Classical Heisenberg spins on the diamond lattice, with J₁, J₂ and J₃

The infinite diamond lattice has sites (0,0,0), (1,1,1), repeated with periods (2,2,0), (2,0,2) and (0,2,2), with metric R² = x² + y² + z². Each site has a classical unit vector S in three dimensions, and H = Σ J Sᵢ·Sⱼ, counting each pair once, with couplings labelled by symmetry class.

class | R² | example | pairs per site
1 | 3 | (0,0,0) to (1,1,1) | 2
2 | 8 | (0,0,0) to (2,2,0) | 6
3 | 11 | (0,0,0) to (−3,1,1) | 6

Bound the ground-state energy per site, E₀, for (J₁, J₂, J₃) = (5, 3, 2), (12, 11, 4), (6, 1, 1) and (−4, −1, 1).

Decimal bounds are rounded outwards (lower ones down, upper ones up). The field that saturates the spins is rounded up, and gaps come from the printed bounds.

The Luttinger–Tisza method relaxes |S| = 1 on every site to ⟨|S|²⟩ = 1 on average. The energy is then a quadratic form in Fourier modes, so E₀ ≥ min λ(k), where λ is the lowest eigenvalue of Λ = ½ Σ J e^(ik·r), summed over the separations r from one sublattice to another. Here k·r = ux + vy + wz, and the sublattices are those of (0,0,0) and (1,1,1). The nonzero upper entries are
Λ₁₁ = Λ₂₂ = 2J₂(cos 2u cos 2v + cos 2u cos 2w + cos 2v cos 2w)
Λ₁₂ = 2J₁(cos u cos v cos w − i sin u sin v sin w) + 2J₃(cos 3u cos v cos w + i sin 3u sin v sin w + cos u cos 3v cos w + i sin u sin 3v sin w + cos u cos v cos 3w + i sin u sin v sin 3w)

Symmetric points of the zone, with some exact eigenvalues, are:
k₁ = (0°, 0°, 0°): 6J₂ − 2J₁ − 6J₃, 2J₁ + 6J₂ + 6J₃
k₂ = (90°, 0°, 0°): −2J₂ (×2)
k₃ = (90°, 45°, 0°): −2J₂ (×2)
k₄ = (45°, 45°, 45°): J₁ − 3J₃, 3J₃ − J₁

For (5, 3, 2), in terms of each class's mean C = ⟨Sᵢ·Sⱼ⟩, the energy per site is E = 10C₁ + 18C₂ + 12C₃ ≥ −40. A squared sum of the spins a, b, c, … of a cluster is never negative, and averaging it over the cluster's symmetry images constrains these means. Brackets give the classes of its pairs. Elaborate squares can do better than simple ones, but are listed only where they match the best bound from λ.
On the 6-site cluster a (0,0,0), b (−2,2,0), c (−1,−1,1), d (1,1,1), e (−2,0,2), f (0,2,2) [ac, ad, ce, df in class 1; ab, ae, af, be, bf, cd, ef in 2; bc, bd, cf, de in 3], ⟨|a + b + c + d + e + f|²⟩ = 6 + 8C₁ + 14C₂ + 8C₃, so L₁ = 3 + 4C₁ + 7C₂ + 4C₃ ≥ 0.
On the 6-site cluster a (1,−1,−1), b (3,1,−1), c (0,0,0), d (2,2,0), e (3,−1,1), f (2,0,2) [ac, bd, ef in 1; ab, ae, be, cd, cf, df in 2; ad, af, bc, bf, ce, de in 3], ⟨|a + b + c + d + e + f|²⟩ = 6 + 6C₁ + 12C₂ + 12C₃, so L₂ = 1 + C₁ + 2C₂ + 2C₃ ≥ 0. So E + 8 = 2L₁ + 2L₂ ≥ 0.
In floating point, λ = −4, −6, −6, −1 at the symmetric points. The least found is −6.4464, at k = (90°, 17.4°, 17.4°). A grid of N steps along each reciprocal period misses at most B(2π/N)²/8, where B sums bounds on Λ's second derivatives in those phases. With B = 459/8, the grids N = 8, 64, 8192 (refined only where needed, in interval arithmetic) have the least λ = −6.2635, −6.4450, −6.4464, and so prove E₀ ≥ −10.7, −6.515, −6.4465, in 3 s.
Coplanar spins at azimuth k·r + φ on the site at r (one φ for each sublattice), with k = (90°, 17.4°, 17.4°), φ = (0°, 90°), all at polar angle 90° (as whenever none is given), have C = (0.08943, −0.32267, −0.12772) and E ≤ −6.4464. So −6.4465 ≤ E₀ ≤ −6.4464. Relative to the size of the upper bound, the gaps were 521% (bonds), 24% (squares) and 0.0016% (Luttinger–Tisza, all from the grid and rounding). The lower bound used only ⟨|S|²⟩ = 1, so it holds for every mode. The uniform mode has eigenvalue 40, so at magnetization M, E ≥ −6.4465 + 46.4465M², and a field h ≥ 92.90, which adds −hM, saturates the spins.

For (12, 11, 4), E = 24C₁ + 66C₂ + 24C₃ ≥ −114.
On the regular tetrahedron a (0,0,0), b (−2,2,0), c (−2,0,2), d (0,2,2) [all pairs in class 2], ⟨|a + b + c + d|²⟩ = 4 + 12C₂, so L₃ = 1 + 3C₂ ≥ 0. So E + 26 = 6L₁ + 8L₃ ≥ 0.
Here λ = 18, −22, −22, 0 at the symmetric points. The least found is −22.7533, at k = (84.5°, 0°, 0°). With B = 162, the grids N = 8, 64, 8192 have the least λ = −22, −22.7530, −22.7533, and so prove E₀ ≥ −34.5, −22.95, −22.7534, in 3 s.
Coplanar spins with k = (84.5°, 0°, 0°), φ = (0°, 180°) have C = (−0.095846, −0.321085, 0.030775) and E ≤ −22.7533. So −22.7534 ≤ E₀ ≤ −22.7533. The gaps were 401% (bonds), 14% (squares) and 0.00044% (Luttinger–Tisza, all from the grid and rounding).

For (6, 1, 1), E = 12C₁ + 6C₂ + 6C₃ ≥ −24. Better, E + 12 = 3L₂ + 9(1 + C₁) ≥ 0.
Here λ = −12, −2, −2, −3 at the symmetric points. The least found is −12, at k₁.
Collinear spins with k = (0°, 0°, 0°), φ = (0°, 180°) have C = (−1, 1, −1) and E = −12. So E₀ = −12. The gaps were 100% (bonds) and 0 (squares).

For (−4, −1, 1), E = −8C₁ − 6C₂ + 6C₃ ≥ −20.
On the rectangle a (2,−2,0), b (0,0,0), c (3,−1,1), d (1,1,1) [ac, bd in 1; ab, cd in 2; ad, bc in 3], ⟨|a − b − c + d|²⟩ = 4 − 4C₁ − 4C₂ + 4C₃, so L₄ = 1 − C₁ − C₂ + C₃ ≥ 0. So E + 8 = 6L₄ + 2(1 − C₁) ≥ 0.
Here λ = −8, 2, 2, −7 at the symmetric points. The least found is −8, at k₁.
Collinear spins with k = (0°, 0°, 0°), φ = (0°, 0°) have C = (1, 1, 1) and E = −8. So E₀ = −8. The gaps were 150% (bonds) and 0 (squares).